(A + E)⊗e pseudo-Jahn–Teller model: bounds on ⟨σz⟩

A level |s⟩ (σz = −1) and two degenerate levels |i⟩ (σz = +1) are mixed by two degenerate vibrations aᵢ. Their number of quanta, N = Σaᵢ†aᵢ, has no cut-off, and in units of one quantum
H = N + σz + Σᵢ(|s⟩⟨i| + |i⟩⟨s|)(aᵢ + aᵢ†).
Enclose ⟨σz⟩ in the lowest of the states that H connects to |s⟩ with no quanta.

Bounds are rounded outwards (lower ones down, upper ones up), and pivots are rounded down. Widths come from the printed numbers.

Rotations and reflections leave one state for each N: (Σaᵢ†²)ʲ on the starting state for N = 2j, and Σaᵢ†|i⟩⟨s| on that for N = 2j+1. Raising an |s⟩ state gives Σaᵢaᵢ† = N + 2 as the squared norm, and lowering it gives N. In this chain d(n) = ⟨n|H|n⟩ and β(n) = ⟨n−1|H|n⟩², counting sites from 0.
d(2j) = 2j − 1, β(2j) = 2j.
d(2j+1) = (2j+1) + 1 = 2j + 2, β(2j+1) = 2j+2.
Thus d = −1, 2, 1, 4, 3, 6, 5, 8, … and β = 0, 2, 2, 4, 4, 6, 6, 8, ….

The lowest state is a trial state for H + εσz, whose lowest level therefore obeys E(ε) ≤ E(0) + ε⟨σz⟩. So E(0) is needed from above, and E(±ε) from below. The state ψ = (200, −105, 79, −33, 17, −6, 2) has Σψ² = 58684 and Σdψ² = −40000 + 22050 + 6241 + 4356 + 867 + 216 + 20 = −6250, and the links subtract 2(21000√2 + 8295√2 + 2607√4 + 561√4 + 102√6 + 12√6) ≥ 96089.2, so ⟨H⟩ ≤ (−6250 − 96089.2)/58684 ≤ −1.7439. Its own value of σz, (−40000 + 11025 − 6241 + 1089 − 289 + 36 − 4)/58684 ≈ −0.586, is no bound.

For ε = 0.05, d(2j) = 2j − 1.05 and d(2j+1) = 2j + 2.05. For any weight q > 0, a link can lower the energy by at most qψ(n)² + (β/q)ψ(n−1)², by a completed square. So H ≥ diag R, with R(n) = d(n) − q(n) − β(n+1)/q(n+1) and q(0) = 0. The weights q(2j) = 0.8(2j) and q(2j+1) = 0.8(2j+2) give
R(2j) = 2j − 1.05 − 0.8(2j) − 1.25 = 0.4j − 2.3,
R(2j+1) = 2j + 2.05 − 0.8(2j+2) − 1.25 = 0.4j − 0.8.
Beyond site 6, R(n) ≥ R(8) = −0.7 ≥ x = −1.7738, so there the pivots of H − x, eliminated inwards by p(n) = d(n) − x − β(n+1)/p(n+1), are at least q(n). From q(7) = 6.4, rounding down:
p(6): 6.7238 − 8/6.4 → 5.4738
p(5): 7.8238 − 6/5.4738 → 6.7276
p(4): 4.7238 − 6/6.7276 → 3.8319
p(3): 5.8238 − 4/3.8319 → 4.7799
p(2): 2.7238 − 4/4.7799 → 1.8869
p(1): 3.8238 − 2/1.8869 → 2.7638
p(0): 0.7238 − 2/2.7638 → 0.0001
All are positive, so E(0.05) ≥ −1.7738.

For ε = −0.05, d(2j) = 2j − 0.95 and d(2j+1) = 2j + 1.95. The same q gives R(2j) = 0.4j − 2.2 and R(2j+1) = 0.4j − 0.9. Beyond site 6, R(n) ≥ R(8) = −0.6 ≥ x = −1.7155, and from q(7) = 6.4:
p(6): 6.7655 − 8/6.4 → 5.5155
p(5): 7.6655 − 6/5.5155 → 6.5776
p(4): 4.7655 − 6/6.5776 → 3.8533
p(3): 5.6655 − 4/3.8533 → 4.6274
p(2): 2.7655 − 4/4.6274 → 1.901
p(1): 3.6655 − 2/1.901 → 2.6134
p(0): 0.7655 − 2/2.6134 → 0.0002
So E(−0.05) ≥ −1.7155.

Hence ⟨σz⟩ ≥ (−1.7738 + 1.7439)/0.05 = −0.598 and ⟨σz⟩ ≤ (−1.7439 + 1.7155)/0.05 = −0.568. With more digits in the energies:
last site kept | ε | lower | upper | width/range of σz
3 | ±0.1 | −0.79 | −0.36 | 0.22
3 | ±0.01 | −2.53 | 1.38 | 2.0
3 | ±0.001 | −20.1 | 18.9 | 20
6 | ±0.1 | −0.602 | −0.564 | 0.019
6 | ±0.01 | −0.599 | −0.568 | 0.016
6 | ±0.001 | −0.72 | −0.44 | 0.14
12 | ±0.1 | −0.600 | −0.566 | 0.017
12 | ±0.01 | −0.5852 | −0.5817 | 0.0018
12 | ±0.001 | −0.58361 | −0.58326 | 1.8e-4

The curvature −E″(0) ≈ 0.34 adds about 0.34|ε| to the width at small ε, while errors in the energies are divided by |ε|. From the row with last site 12 and ε = ±0.001, −0.58361 ≤ ⟨σz⟩ ≤ −0.58326.